BeB⁸⁺ at a bond length of 1.5, lowest δ state: a moment bootstrap for the energy, and which identities to add

An electron moves around two fixed nuclei on the z axis: A, of charge 5, at z = −0.75, and B, of charge 4, at z = 0.75. The boron nucleus is A, not B. The electron's distances are a from A and b from B. E is the lowest level with angular momentum 2 about the z axis. In atomic units, without the constant Coulomb energy between A and B,
  H = −∇²/2 + V, with V = −5/a − 4/b.
A large variational calculation gives E ≈ −3.46137 (computed), and the continuum for this symmetry starts at 0. The task is to prove a lower bound without a basis set.

Use the prolate spheroidal coordinates λ = 2(a + b)/3 and μ = 2(a − b)/3, and let p = λ² − μ², so that λ ≥ 1, −1 ≤ μ ≤ 1 and V = 4μ/(3p) − 12λ/p. The lowest state is unique and has no nodes beyond those that its symmetry forces, so it is χ times a function of λ and μ, where χ = (x + iy)². As ∇²χ = 0, ∇²(χf) = χΔf, where Δf = ∇²f + 2∇χ·∇f/χ. Then
  |∇λ|² = 16(λ² − 1)/(9p), |∇μ|² = 16(1 − μ²)/(9p), ∇λ·∇μ = 0, Δλ = 32λ/(3p), Δμ = −32μ/(3p).

Let ψ be the lowest state, ⟨X⟩ the mean of X with weight |ψ|², and g = ∇ ln(ψ/χ). For any function f, ⟨f(H − E)⟩ = 0, which after integrating by parts reads
  ⟨f|g|²/2 + f(V − E) − Δf/4⟩ = 0.
For any vector field Y, integrating by parts gives
  ⟨Y·g + div Y/2⟩ = 0,
where div includes the weight |χ|², so that div(h∇v) = ∇h·∇v + hΔv. Here Y and ∇f must stay bounded near the charges, have no jumps, and grow at most like a power, so that no boundary term is left. The bootstrap keeps a few of these identities, forgets that they come from a wave function, and allows any probability distribution of the configuration and of g that satisfies them. The bound is the lowest energy of any allowed distribution. An identity that this distribution already satisfies can't improve it alone. One that it violates may not either, if other distributions tie with it. To prove a bound, add the identities with multipliers, so that f and Y become sums. Completing the square in g gives
  ⟨f(V − E) − Δf/4 + div Y/2 − |Y|²/(2f)⟩ ≤ 0, provided that f ≥ 0.
So if the function in these brackets is nowhere negative with E₀ in place of E, then (E − E₀)⟨f⟩ ≥ 0, and E ≥ E₀. “Proved” means that this was verified rigorously for all configurations by Bernstein subdivision. Proved bounds are rounded down, and the gaps and their percentages come from the bounds and E as printed. Limits are for ε → 0⁺, and a vanishing probability can still add to a mean that is large there. The distributions are rounded, so they meet even the kept identities only to within about 3% of their terms.

Each round scans a list of 28 simple identities for single additions, taking each f with its matching Y. It also looks for groups, by adding all the identities up to some degree and, if they gain, dropping the least useful in turn. It sets aside additions that gain too little, are numerically doubtful, or would bring more than 6 new identities or 17 in all. Of the rest it keeps the one with the largest estimate of ln(old gap/new gap)/(n + 1), even if another has a better bound. Here n is the number of identities added, and the gap is to the computed E. Any other additions shown are picked afterwards, and only if their bounds are worse and don't nearly tie. The tests on the distributions also come afterwards, and play no part in the choice.

Start with (1) and (2):
  (1) f = 1: ⟨|g|²⟩/2 + 4⟨μ/p⟩/3 − 12⟨λ/p⟩ − E = 0.
  (2) Y = ∇λ: ⟨∇λ·g⟩ + 16⟨λ/p⟩/3 = 0.
With f = 1 and Y = 2.5∇λ, E ≥ −5.6 is proved, which leaves a gap of 2.1 to the computed E.
The allowed distribution with the lowest energy is about this one (computed), which no wave function has:
  probability 1 at λ = 1/ε + 1, μ = 0 (far away, in the midplane), with g = −2.5∇λ
  probability 1.7ε at λ = 1, μ = ε − 1 (at A), with g = −2.5∇λ

Round 1. Some of the candidate identities, tested on this distribution with E = −5.6:
  (3) Y = μ∇λ: ⟨μ∇λ·g⟩ + 16⟨λμ/p⟩/3 = 0.
    Here the left side is 0 − 4.53 ≈ −4.53.
  (4) Y = μ∇μ: ⟨μ∇μ·g⟩ + 8⟨1/p⟩/9 − 56⟨μ²/p⟩/9 = 0.
    Here the left side is 0 + 0.76 − 5.29 ≈ −4.53.
  (5) f = λ: ⟨λ|g|²⟩/2 − 8⟨λ/p⟩/3 − 12⟨λ²/p⟩ + 4⟨λμ/p⟩/3 − E⟨λ⟩ = 0.
    Here the left side tends to +∞.
  (6) Y = λ∇λ: ⟨λ∇λ·g⟩ + 56⟨λ²/p⟩/9 − 8⟨1/p⟩/9 = 0.
    Here the left side tends to −∞.
Adding identities to those kept so far would give (computed):
  (3): no gain (meaning under about 1% of what is left to gain)
  (4): E ≥ −3.62
  (5) and (6): E ≥ −5.11
Keep (4). With f = 1 and Y = 1.9∇λ − 0.9μ∇μ, E ≥ −3.626 is proved, which leaves a gap of 0.16.
The allowed distribution with the lowest energy is about this one (computed), which no wave function has:
  probability 1 at λ = 2.08, μ = −0.43 (1.2 from A), with g = −1.9∇λ − 0.39∇μ

Round 2. Some of the candidate identities, tested on this distribution with E = −3.626:
  (7) Y = ∇μ: ⟨∇μ·g⟩ − 16⟨μ/p⟩/3 = 0.
    Here the left side is −0.136 + 0.554 ≈ 0.418.
  (8) Y = λ∇μ: ⟨λ∇μ·g⟩ − 16⟨λμ/p⟩/3 = 0.
    Here the left side is −0.28 + 1.15 ≈ 0.87.
  (5) as above.
    Here the left side is 5.4 − 1.3 − 12.5 − 0.3 + 7.5 ≈ −1.2.
  (6) as above.
    Here the left side is −5.64 + 6.50 − 0.21 ≈ 0.65.
Adding identities to those kept so far would give (computed):
  (7): E ≥ −3.509
  (8): E ≥ −3.516
  (5) and (6): E ≥ −3.609
Keep (7). With f = 1 and Y = 1.83∇λ + (0.3 − 0.6μ)∇μ, E ≥ −3.51 is proved, which leaves a gap of 0.049.
The allowed distribution with the lowest energy is about this one (computed), which no wave function has:
  probability 0.86 at λ = 2.11, μ = −0.29 (1.4 from A), with g = −1.83∇λ − 0.47∇μ
  probability 0.14 at λ = 2.1, μ = 0.8 (0.98 from B), with g = −1.83∇λ + 0.18∇μ

Round 3. Some of the candidate identities, tested on this distribution with E = −3.51:
  (5) as above.
    Here the left side is 5.1 − 1.3 − 12.5 − 0.08 + 7.4 ≈ −1.4.
  (6) as above.
    Here the left side is −5.53 + 6.47 − 0.21 ≈ 0.73.
  (8) as above.
    Here the left side is −0.309 + 0.310 ≈ 0.001.
  (9) f = λμ: ⟨λμ|g|²⟩/2 + 4⟨λμ²/p⟩/3 − 12⟨λ²μ/p⟩ − E⟨λμ⟩ = 0.
    Here the left side is −0.63 + 0.11 + 1.48 − 1.02 ≈ −0.06.
  (10) Y = λμ∇λ: ⟨λμ∇λ·g⟩ + 56⟨λ²μ/p⟩/9 − 8⟨μ/p⟩/9 = 0.
    Here the left side is 0.661 − 0.767 + 0.024 ≈ −0.082.
  (11) Y = λμ∇μ: ⟨λμ∇μ·g⟩ + 8⟨λ/p⟩/9 − 56⟨λμ²/p⟩/9 = 0.
    Here the left side is 0.099 + 0.439 − 0.528 ≈ 0.010.
Adding identities to those kept so far would give (computed):
  (5) and (6): E ≥ −3.496
  (8): no gain
  (9) and (10): no gain
  (11): no gain
Keep (5) and (6). Leaving one of them out would give, for example (computed):
  (5) alone: no gain
With f = 1 + 0.303λ and Y = (1.878 + 0.6λ)∇λ + (0.47 − 0.96μ)∇μ, E ≥ −3.497 is proved, which leaves a gap of 0.036.
The allowed distribution with the lowest energy is about this one (computed), which no wave function has:
  probability 0.842 at λ = 1.97, μ = −0.25 (1.3 from A), with g = −1.92∇λ − 0.44∇μ
  probability 0.14 at λ = 2.5, μ = 1 (on the axis, 1.1 from B), with g = −1.92∇λ + 0.28∇μ
  probability 0.018 at λ = 3.3, μ = −1 (on the axis, 1.7 from A), with g = −1.93∇λ − 0.715∇μ
  probability 0.17ε at λ = 1/ε + 1, μ = 0 (far away, in the midplane), with g = −1.98∇λ

Round 4. Some of the candidate identities, tested on this distribution with E = −3.497:
  (8) as above.
    Here the left side is −0.319 + 0.256 ≈ −0.063.
  (3) as above.
    Here the left side is 0.126 − 0.256 ≈ −0.130.
  (12) f = λ²: ⟨λ²|g|²⟩/2 + 8⟨1/p⟩/9 − 56⟨λ²/p⟩/9 − 12⟨λ³/p⟩ + 4⟨λ²μ/p⟩/3 − E⟨λ²⟩ = 0.
    Here the left side tends to +∞.
  (13) Y = λ²∇λ: ⟨λ²∇λ·g⟩ + 64⟨λ³/p⟩/9 − 16⟨λ/p⟩/9 = 0.
    Here the left side tends to −∞.
Adding identities to those kept so far would give (computed):
  (8): E ≥ −3.495
  (3): E ≥ −3.495
  (12) and (13): E ≥ −3.472
Keep (12) and (13). With f = 1 − 0.024λ + 0.005λ² and Y = (1.618 + 0.09λ − 0.009λ²)∇λ + (0.286 − 0.569μ)∇μ, E ≥ −3.472 is proved, which leaves a gap of 0.011.
The allowed distribution with the lowest energy is about this one (computed), which no wave function has:
  probability 0.529 at λ = 1.75, μ = −0.29 (1.1 from A), with g = −1.8∇λ − 0.46∇μ
  probability 0.24 at λ = 3.06, μ = −0.29 (2.1 from A), with g = −1.86∇λ − 0.46∇μ
  probability 0.19 at λ = 3.08, μ = 0.8 (1.7 from B), with g = −1.86∇λ + 0.17∇μ
  probability 0.041 at λ = 1.7, μ = 0.8 (0.68 from B), with g = −1.79∇λ + 0.17∇μ

Round 5. Some of the candidate identities, tested on this distribution with E = −3.472:
  (14) Y = μ²∇μ: ⟨μ²∇μ·g⟩ + 16⟨μ/p⟩/9 − 64⟨μ³/p⟩/9 = 0.
    Here the left side is −0.010 − 0.048 − 0.109 ≈ −0.167.
  (8) as above.
    Here the left side is −0.282 + 0.189 ≈ −0.093.
  (3) as above.
    Here the left side is −0.022 − 0.189 ≈ −0.211.
Adding identities to those kept so far would give (computed):
  (14): E ≥ −3.4668
  (8): no gain
  (3): no gain
Keep (14). With f = 1 − 0.0235λ + 0.005λ² and Y = (1.6135 + 0.092λ − 0.009λ²)∇λ + (0.281 − 0.56μ − 0.055μ²)∇μ, E ≥ −3.4671 is proved, which leaves a gap of 0.0057.
The allowed distribution with the lowest energy is about this one (computed), which no wave function has:
  probability 0.29 at λ = 1.77, μ = 0.34 (1.1 from B), with g = −1.79∇λ − 0.086∇μ
  probability 0.3 at λ = 3.08, μ = −0.47 (2.0 from A), with g = −1.86∇λ − 0.55∇μ
  probability 0.27 at λ = 1.74, μ = −0.46 (0.96 from A), with g = −1.79∇λ − 0.541∇μ
  probability 0.14 at λ = 3.05, μ = 0.34 (2.0 from B), with g = −1.86∇λ − 0.086∇μ

Round 6. Some of the candidate identities, tested on this distribution with E = −3.4671:
  (3) as above.
    Here the left side is 0.348 − 0.267 ≈ 0.081.
  (15) f = μ: ⟨μ|g|²⟩/2 + 8⟨μ/p⟩/3 − 12⟨λμ/p⟩ + 4⟨μ²/p⟩/3 − E⟨μ⟩ = 0.
    Here the left side is −0.333 − 0.057 + 0.600 + 0.054 − 0.413 ≈ −0.149.
  (16) Y = μ³∇μ: ⟨μ³∇μ·g⟩ + 8⟨μ²/p⟩/3 − 8⟨μ⁴/p⟩ = 0.
    Here the left side is 0.009 + 0.108 − 0.059 ≈ 0.058.
  (8) as above.
    Here the left side is −0.232 + 0.267 ≈ 0.035.
Adding identities to those kept so far would give (computed):
  (3): no gain
  (3) and (15): E ≥ −3.4668
  (16): E ≥ −3.4654
  (8): no gain
Keep (16). With f = 1 − 0.0226λ + 0.0046λ² and Y = (1.6172 + 0.09λ − 0.009λ²)∇λ + (0.2823 − 0.559μ − 0.044μ² + 0.027μ³)∇μ, E ≥ −3.4655 is proved, which leaves a gap of 0.0041.

Round 7. Some of the candidate identities:
  (17) f = λ³: ⟨λ³|g|²⟩/2 + 8⟨λ/p⟩/3 − 32⟨λ³/p⟩/3 − 12⟨λ⁴/p⟩ + 4⟨λ³μ/p⟩/3 − E⟨λ³⟩ = 0.
  (18) Y = λ³∇λ: ⟨λ³∇λ·g⟩ + 8⟨λ⁴/p⟩ − 8⟨λ²/p⟩/3 = 0.
  (19) Y = μ²∇λ: ⟨μ²∇λ·g⟩ + 16⟨λμ²/p⟩/3 = 0.
Adding identities to those kept so far would give (computed):
  (9) and (10): no gain
  (3): no gain
  (8): no gain
  (17) and (18): E ≥ −3.4637
  (19): no gain
Keep (17) and (18). Leaving one of them out would give, for example (computed):
  (17) alone: no gain
With f = 1 + 0.513λ − 0.201λ² + 0.02533λ³ and Y = (1.74794 + 0.98λ − 0.38λ² + 0.05λ³)∇λ + (0.4112 − 0.812μ − 0.058μ² + 0.04μ³)∇μ, E ≥ −3.4638 is proved, which leaves a gap of 0.0024.
One more round was tried, but did not end in a better proved bound.

With 12 identities, the gap is 0.11% of the first one, and 0.070% of the binding energy.